An electron in a nanocrystal of cubic symmetry with 24 facets

In nm, the crystal is cut out by 3x + y + z ≤ 11, with its images under every permutation and sign change of x, y and z. Bound the lowest eigenvalue λ of the continuum −∇² with hard walls, and the confinement energy 38.1λ/m meV for an effective mass of m = 0.13 electron masses.

Bounds are rounded outwards (lower ones down, upper ones up). Gaps, percentages and energies in meV come from the printed bounds.

facet | copies | corners | area | distance from (0, 0, 0) | copies×area/distance
3x + y + z = 11 | 24 | (11/3, 0, 0), (11/4, 11/4, 0), (11/5, 11/5, 11/5), (11/4, 0, 11/4) | 121√11/60 | √11 | 242/5

The volume is 2662/15, and a ball of that volume has a lower level (Faber–Krahn), so λ ≥ 0.8121. A trial state that is constant on scaled copies of the surface gives λ ≤ π²Σ(area/distance)/(3×volume) ≈ π²×48.400/(3×177.47), at most 0.8973.

The section at height z or −z has the area S = 121/3 − 22z/3 + z²/3 for 0 ≤ z ≤ 11/5, −242/3 + 308z/3 − 74z²/3 for 11/5 ≤ z ≤ 11/4 and 242 − 132z + 18z² for 11/4 ≤ z ≤ 11/3. By Faber–Krahn in the plane it costs at least V = (2.4048255…)²π/S, so the lowest level of −f″ + Vf is a lower bound. With each slab's least V, integrate −f″ + Vf = 0.749f downwards from f(11/3) = 0:

down to z | largest S | V ≥ | −f′/f
3.6 | 0.08000 | 227 | 19.7
3.4 | 1.280 | 14.1 | 5.04
3.2 | 3.920 | 4.63 | 2.95
3 | 8.000 | 2.27 | 2.06
2.8 | 13.52 | 1.34 | 1.54
2.6 | 19.52 | 0.930 | 1.21
2.4 | 23.65 | 0.768 | 0.976
2.2 | 25.81 | 0.703 | 0.809
2 | 27.00 | 0.672 | 0.683
1.8 | 28.213 | 0.643 | 0.582
1.6 | 29.45 | 0.616 | 0.497
1.4 | 30.72 | 0.591 | 0.424
1.2 | 32.01 | 0.567 | 0.357
1 | 33.33 | 0.545 | 0.295
0.8 | 34.68 | 0.523 | 0.235
0.6 | 36.05 | 0.503 | 0.178
0.4 | 37.45 | 0.485 | 0.120
0.2 | 38.88 | 0.467 | 0.062
0 | 40.33 | 0.450 | 0.0023

With no node and f still growing at the middle, λ ≥ 0.749. Among states even under x → −x, y → −y and z → −z, Liu's Crouzeix–Raviart bound (9828 faces) puts the first two levels above 0.791 and 2.44. Given the second, Lehmann–Goerisch turns each Ritz upper bound into a lower one, here with polynomials on 48 tetrahedra:

degree | functions | lower | upper | gap/upper | time
2 | 73 | 0.821 | 0.839 | 2.1% | 10 ms
3 | 234 | 0.82685 | 0.82779 | 0.11% | 20 ms
4 | 542 | 0.82714 | 0.82738 | 0.029% | 50 ms
6 | 1791 | 0.827237 | 0.827275 | 0.0046% | 0.3 s

With 0.827237 ≤ λ ≤ 0.827275, the energy is 242.444 to 242.456 meV, of which Faber–Krahn proves 98% and the slices 91%. The lowest level that is odd under x → −x lies in [1.69004, 1.69074], by the same method, so it is 252.85 to 253.08 meV higher.